Contact forces on a line: energy bounds for ABCD with masses 1 : 6 : 2 : 3

Particles on a continuous line, at zero total momentum, have H = Σpᵢ²/2mᵢ − Σgᵢⱼ δ(xᵢ − xⱼ), with ħ = 1, masses m_A = 1, m_B = 6, m_C = 2 and m_D = 3, and couplings g_AB = 1, g_AC = −1, g_AD = 4, g_BC = 2, g_BD = 1 and g_CD = 1. Bound the bottom E of the spectrum of ABCD, and test its stability.

Bounds given as decimals are rounded outwards (lower ones down, upper ones up), and decimal values of ε down. Percentages come from the printed numbers.

Pairs. If the kinetic energy is shared out as Σaᵢⱼpᵢⱼ², with pᵢⱼ conjugate to xᵢ − xⱼ, each attractive pair contributes at least −g²/4a. With μ the reduced mass, the naive a = 1/(6μ) drops the pairs' overall motion, and Hall and Post's a = (mᵢ + mⱼ)/(2μΣm) does not. Their optimized version also mixes spectators' momenta into each pᵢⱼ (particles are numbered alphabetically). Percentages are gaps to the best upper bound, relative to its size.
The attractive pairs AB, AD, BC, BD and CD get a = (7/36, 2/9, 1/9, 1/12, 5/36) and E ≥ −9/7 − 18 − 9 − 3 − 9/5 = −1158/35 (166%), or a = (49/144, 2/9, 2/9, 3/16, 25/144) and E ≥ −36/49 − 18 − 9/2 − 4/3 − 36/25 ≥ −26.01 (109%). With p₁₂ = (p₁ − p₂)/2 − (21/62)p₃ − (5/62)p₄, p₁₄ = (p₁ − p₄)/2 − (1/4)p₂ − (13/48)p₃, p₂₃ = (p₂ − p₃)/2 + (11/42)p₁ + (5/21)p₄, p₂₄ = (p₂ − p₄)/2 − (7/38)p₁ + (4/19)p₃ and p₃₄ = (p₃ − p₄)/2 − (9/29)p₁ − (1/29)p₂, the shares can be a = (0.15970, 0.59347, 0.27201, 0.13148, 0.15974), rounded down, and E ≥ −15.45 (24%).

Orderings. Cut space into the orderings of the particles, and split each contact's g into shares y and y′ for the two orderings that meet there. In one ordering, give the particles numbers u that step up by y from left to right. Completing the squares |∂ᵢΨ + 2mᵢuᵢΨ|², with Σmu shifted to 0, absorbs those shares and leaves the energy ε = −2[Σmu² − (Σmu)²/Σm], so E ≥ min ε. One choice is y = g/2. Another is Barta's, 2mᵢuᵢ = −∂ᵢ ln ψ for ψ = exp(−Σκᵢⱼ|xᵢ − xⱼ|) with κ = μg, and then ε is ψ's local energy. Mirror images are counted together.
Here κ = 6/7 (AB), −2/3 (AC), 3 (AD), 3 (BC), 2 (BD) and 6/5 (CD).
ordering | ε for y = g/2 | 2mu from ψ | its ε
ABCD | −12 | −67/21, −29/7, 17/15, 31/5 | −13.25
ABDC | −9/2 | −67/21, −29/7, 19/5, 53/15 | −253/21
ACBD | −35/6 | −67/21, −73/15, 13/7, 31/5 | −17.71
ACDB | −10/3 | −67/21, −73/15, 11/5, 41/7 | −14.68
ADBC | −52/3 | −67/21, −1/5, −1/7, 53/15 | −8.22
ADCB | −76/3 | −67/21, −1/5, −37/15, 41/7 | −199/21
BACD | −4/3 | −41/7, −31/21, 17/15, 31/5 | −10.68
BADC | −124/3 | −41/7, −31/21, 19/5, 53/15 | −199/21
BCAD | −76/3 | −41/7, 37/15, −59/21, 31/5 | −221/15
BDAC | −58/3 | −41/7, −11/5, 95/21, 53/15 | −17.02
CABD | −11/6 | −53/15, −95/21, 13/7, 31/5 | −421/21
CBAD | −36 | −53/15, 1/7, −59/21, 31/5 | −283/21
Halving is limited by BADC, where u = (0, 1/2, 5/2, 3) and E ≥ −2[37 − 14²/12] = −124/3 (233%). Barta's choice is limited by CABD, and gives E ≥ −421/21 (61%).

Best shares. Maximizing min ε, with y + y′ ≥ g at each contact, is a convex problem, whose solution is rounded here. The last column compares its multipliers with the orderings' probabilities in the best one-term trial state, each rounded so that they add up to 1.
ordering | y | ε | probability
ABCD | 1.038, 0.788, 0.604 | −12.57 | 0.069 / 0.062
ABDC | 1.421, 0.862, 0.396 | −12.57 | 0.108 / 0.104
ACBD | 0.2, 1.212, 0.727 | −12.58 | 0.076 / 0.062
ACDB | 0.352, 1.341, 0.273 | −12.58 | 0.066 / 0.061
ADBC | 1.955, 0.138, 0.968 | −12.57 | 0.167 / 0.198
ADCB | 1.846, −0.341, 1.032 | −12.58 | 0.101 / 0.117
BACD | −0.038, 0.822, 0.923 | −12.58 | 0.029 / 0.035
BADC | −0.421, 1.779, 0.077 | −12.57 | 0.057 / 0.060
BCAD | 1.095, −1.822, 2.154 | −12.58 | 0.071 / 0.067
BDAC | 0.245, 2.221, −1.352 | −12.58 | 0.073 / 0.060
CABD | −1.2, 1.912, 0.755 | −12.57 | 0.078 / 0.060
CBAD | 0.905, −0.912, 2.045 | −12.57 | 0.105 / 0.114
So E ≥ −12.58, and with six decimals in y, E ≥ −12.57 (1.1%, 0.09 s).

Upper bounds. The state exp(−Σ c × gap between neighbours) is continuous if each rate c depends only on the two groups that the gap separates, and an ordering then has weight Π1/c, as does its mirror image.
Barta's ψ has c = 67/21 (A|BCD), 41/7 (B|ACD), 53/15 (C|ABD), 31/5 (D|ABC), 22/3 (AB|CD), 282/35 (AC|BD) and 356/105 (AD|BC), and the weighted mean of its unrounded ε gives E ≤ −12.17. Rates (3.5, 6.1, 3.6, 6.1, 7.6, 7.6, 4) give −12.34, and a sum of six such terms gives −12.43 (4.3 s).

Result. The same method bounds the fragments, whose energies are the break-up thresholds. For the whole cluster, −12.57 ≤ E ≤ −12.43. The thresholds obey E(BC) + E(AD) ≥ −9.00, E(ABD) ≥ −8.92, E(ACD) ≥ −6.09 and E(BCD) ≥ −5.80, and the rest are no lower than the last, so ABCD is stable by at least 3.4.